Building Bazley's bound for ¹Σ⁺, ³Σ⁺ and ³Π in He₃⁴⁺ beside a charge −1 (line, R = 1.25 bohr)

Two electrons move in the continuum around fixed point charges: He(1), He(2), X and He(3) lie on a line in that order, with spacing R, where R = 1.25. In atomic units Ĥ = h₁ + h₂ + 1/r₁₂, with h = −∇²/2 − 2/r_He(1) − 2/r_He(2) + 1/r_X − 2/r_He(3). Energies omit the Coulomb energy among the centres, −2·2/1.25 + 4/1.25 − 2/2.5 + 4/2.5 + 4/3.75 ≈ 1.867. The point group is C∞v, of whose rotations about the z axis only multiples of 45° are used to sort the states. In each of the sectors ¹Σ⁺ (totally symmetric), ³Σ⁺ and ³Π (transforming like x), the levels are E₀ ≤ E₁ ≤ …, with each multiplet counted once. Which configurations carry the lower bound on E₀?

Bounds are rounded outwards (lower ones down, upper ones up), and M's diagonal is rounded up with a margin. Gaps and percentages come from the printed numbers.

The states of h below −0.577 are counted by the eigenvalues above 1 of its Birman–Schwinger kernel. Expanding that in 2024 Sturmians, with a bound on the rest, shows that eigenvalue number 32 is at most 0.99, so there are only 31: 11×σ + 6×π + 3×δ + φ. Gaussian orbitals |i⟩ approximate those, and 2×π + 3×σ more, marked °, allow for correlation. Bounds on their residuals prove h ≥ Σ eᵢ|i⟩⟨i| − 0.577(1 − P), where P projects on all 38. These are the main ones used below, with their radius about the centre of |charge|, their mean inverse distance from each kind of centre (which shows where they sit) and their e:

orbital | √⟨r²⟩ | ⟨1/r_He(1)⟩ | ⟨1/r_He(2)⟩ | ⟨1/r_X⟩ | ⟨1/r_He(3)⟩ | e
1σ | 1.50 | 1.59 | 1.44 | 0.54 | 0.32 | −4.076
2σ | 1.61 | 1.38 | 1.47 | 0.63 | 0.39 | −2.842
3σ | 2.15 | 0.31 | 0.45 | 0.75 | 1.93 | −2.558
1π | 2.08 | 0.69 | 0.69 | 0.46 | 0.31 | −1.782
4σ | 2.7 | 0.56 | 0.55 | 0.41 | 0.33 | −1.504
2π | 2.8 | 0.37 | 0.40 | 0.47 | 0.46 | −1.215
5σ | 3.4 | 0.51 | 0.46 | 0.34 | 0.31 | −1.173
3π | 3.9 | 0.37 | 0.40 | 0.31 | 0.25 | −0.960
8σ | 4.8 | 0.30 | 0.30 | 0.25 | 0.24 | −0.812
6π | 6.5 | 0.23 | 0.25 | 0.20 | 0.17 | −0.591
7π° | 2.9 | 1.05 | 0.62 | 0.39 | 0.28 | −0.357
12σ° | 3.0 | 1.06 | 0.99 | 0.45 | 0.32 | −0.297
8π° | 3.1 | 0.62 | 1.04 | 0.51 | 0.32 | −0.077
14σ° | 3.0 | 1.47 | 1.24 | 0.50 | 0.39 | −0.036

Without repulsion a configuration has its bare energy, the sum of its e. A state with an electron outside P is only known to lie above −4.076 − 0.577 = −4.653, a ceiling on every bound from these orbitals. Bazley's projection restores part of the repulsion: by Cauchy–Schwarz, 1/r₁₂ is at least the operator that is (Q r₁₂ Q)⁻¹ on a set Q of configurations and 0 elsewhere, so that replacement lowers every level. A bound is set either by an eigenvalue of the matrix inside Q or by something left outside. Q starts from the lowest configuration. Each later step adds the lowest one outside if that holds the bound down, and otherwise the one that gains most at that step. The first few give a certificate: with their bare energies D on a diagonal and a rounded matrix M ≥ Q r₁₂ Q, completing squares in D + M⁻¹ − x leaves as many negative ones as there are eigenvalues below x. That is done with the exact M⁻¹ and shown rounded, without terms under 0.0005, and rounding M and x can leave it a little below the table's row for the same configurations. The conclusions use each table's last row, and not these short certificates.

¹Σ⁺ has 14·15/2 (σ⊗σ) + 8·9/2 (π⊗π) + 3·4/2 (δ⊗δ) + 1·2/2 (φ⊗φ) = 148 configurations. From above, 256 correlated Gaussians give −7.0603, which leaves 1.0917 to recover from bare (1σ)².

added to Q | its bare energy | bound set by | E₀ ≥ | recovered
(1σ)² | −4.076 − 4.076 = −8.152 | Q's matrix | −7.256 | 82.1%
(2σ)² | −2.842 − 2.842 = −5.684 | Q's matrix | −7.227 | 84.7%
1σ 4σ | −4.076 − 1.504 = −5.580 | Q's matrix | −7.209 | 86.4%
1σ 12σ° | −4.076 − 0.297 = −4.373 | Q's matrix | −7.195 | 87.7%
1σ 8σ | −4.076 − 0.812 = −4.888 | Q's matrix | −7.183 | 88.8%
(1π)² | −1.782 − 1.782 = −3.564 | Q's matrix | −7.180 | 89.0%
2σ 3σ | −2.842 − 2.558 = −5.400 | Q's matrix | −7.177 | 89.3%
all 148 |  | Q's matrix | −7.128 | 93.8%

For the first three, with x = −7.211:

rows of M | rows of M⁻¹, to four decimals | diagonal of D + M⁻¹ − x
1.117  −0.276  −0.262 | 0.9600  0.1683  0.0989 | 0.0190
−0.276  1.526  0.083 | 0.1683  0.6860  −0.0054 | 2.2130
−0.262  0.083  2.401 | 0.0989  −0.0054  0.4275 | 2.0585

The quadratic form is about 2.213(v₂ + 0.076v₁ − 0.002v₃)² + 2.058(v₃ + 0.048v₁)² + 0.0014v₁². Outside Q nothing is below 1σ 2σ at −6.918, so E₀ ≥ −7.211, against the table's −7.209.

³Σ⁺ has 14·13/2 (σ⊗σ) + 8·7/2 (π⊗π) + 3·2/2 (δ⊗δ) = 122 configurations. From above, 256 correlated Gaussians give −6.3262, which leaves 0.5918 to recover from bare 1σ 2σ.

added to Q | its bare energy | bound set by | E₀ ≥ | recovered
1σ 2σ | −4.076 − 2.842 = −6.918 | 1σ 3σ | −6.634 | 48.0%
1σ 3σ | −4.076 − 2.558 = −6.634 | Q's matrix | −6.370 | 92.6%
2σ 3σ | −2.842 − 2.558 = −5.400 | Q's matrix | −6.364 | 93.6%
2σ 4σ | −2.842 − 1.504 = −4.346 | Q's matrix | −6.363 | 93.8%
2σ 12σ° | −2.842 − 0.297 = −3.139 | Q's matrix | −6.362 | 94.0%
1σ 5σ | −4.076 − 1.173 = −5.249 | Q's matrix | −6.361 | 94.1%
1σ 14σ° | −4.076 − 0.036 = −4.112 | Q's matrix | −6.360 | 94.3%
all 122 |  | Q's matrix | −6.354 | 95.3%

For the first three, with x = −6.365:

rows of M | rows of M⁻¹, to four decimals | diagonal of D + M⁻¹ − x
1.627  −0.318  0.146 | 0.6275  0.0578  −0.0181 | 0.0745
−0.318  3.279  −0.559 | 0.0578  0.3194  0.0518 | 0.0504
0.146  −0.559  3.285 | −0.0181  0.0518  0.3140 | 1.2790

The quadratic form is about 1.279(v₃ − 0.014v₁ + 0.040v₂)² + 0.0743(v₁ + 0.788v₂)² + 0.0022v₂². Outside Q nothing is below 1σ 4σ at −5.580, so E₀ ≥ −6.365, against the table's −6.364. Ignoring everything outside Q, 1σ 2σ alone, with its own ⟨r₁₂⟩, would give the false −6.918 + 1/1.626 ≈ −6.303.

³Π has 14·8 (σ⊗π) + 8·3 (π⊗δ) + 3·1 (δ⊗φ) = 139 configurations. From above, 256 correlated Gaussians give −5.2747, which leaves 0.5833 to recover from bare 1σ 1π.

added to Q | its bare energy | bound set by | E₀ ≥ | recovered
1σ 1π | −4.076 − 1.782 = −5.858 | Q's matrix | −5.335 | 89.7%
1σ 3π | −4.076 − 0.960 = −5.036 | Q's matrix | −5.328 | 90.9%
1π 4σ | −1.782 − 1.504 = −3.286 | Q's matrix | −5.323 | 91.7%
1σ 8π° | −4.076 − 0.077 = −4.153 | Q's matrix | −5.320 | 92.2%
1σ 6π | −4.076 − 0.591 = −4.667 | Q's matrix | −5.318 | 92.6%
2σ 2π | −2.842 − 1.215 = −4.057 | Q's matrix | −5.316 | 92.9%
1σ 7π° | −4.076 − 0.357 = −4.433 | Q's matrix | −5.314 | 93.3%
all 139 |  | Q's matrix | −5.294 | 96.7%

For the first three, with x = −5.323:

rows of M | rows of M⁻¹, to four decimals | diagonal of D + M⁻¹ − x
1.909  −0.392  −0.273 | 0.5432  0.0616  0.0468 | 0.0082
−0.392  3.412  0.059 | 0.0616  0.3002  −0.0003 | 0.5872
−0.273  0.059  3.094 | 0.0468  −0.0003  0.3273 | 2.3643

The quadratic form is about 2.364(v₃ + 0.020v₁)² + 0.587(v₂ + 0.105v₁)² + 0.0008v₁². Outside Q nothing is below 1σ 2π at −5.291, so E₀ ≥ −5.323.

Taking out of the full Q every configuration with an orbital of one symmetry lowers the bounds by:

orbitals | ¹Σ⁺ | ³Σ⁺ | ³Π
σ | 1.024 (to bare (1σ)²) | 0.564 (to bare 1σ 2σ) | 0.564 (to bare 1σ 1π)
π | 0.024 | 0.001 | 0.564 (to bare 1σ 1π)
δ | under 0.001 | under 0.001 | 0.003
φ | under 0.001 | unused | under 0.001

The full bounds took 26 s. In the vector that attains each (uncertified), the slack comes from the projected repulsion and from replacing h by e. Those two parts reach from the unrounded bound up to that vector's own true energy, and so need not add up to the gap to the Gaussians' upper bound. That gap is also given relative to the ionization energy (the ion's ground energy, from a separate trial function, less this level's upper bound: −4.067 + 7.060 = 2.993 for ¹Σ⁺, −4.067 + 6.326 = 2.259 for ³Σ⁺, −4.067 + 5.274 = 1.207 for ³Π).

sector | leading weights | true − projected repulsion | ⟨h₁ + h₂⟩ − bare | gap
¹Σ⁺ | (1σ)² 0.977, (2σ)² 0.0097, 1σ 4σ 0.0059 | 1.0202 − 0.9628 = 0.0574 | 0.0192 | 0.0677 (2.3%)
³Σ⁺ | 1σ 3σ 0.723, 1σ 2σ 0.273, 2σ 3σ 0.0020 | 0.3582 − 0.3540 = 0.0042 | 0.0237 | 0.0278 (1.2%)
³Π | 1σ 1π 0.952, 1σ 2π 0.020, 1σ 3π 0.018 | 0.5331 − 0.5237 = 0.0094 | 0.0124 | 0.0193 (1.6%)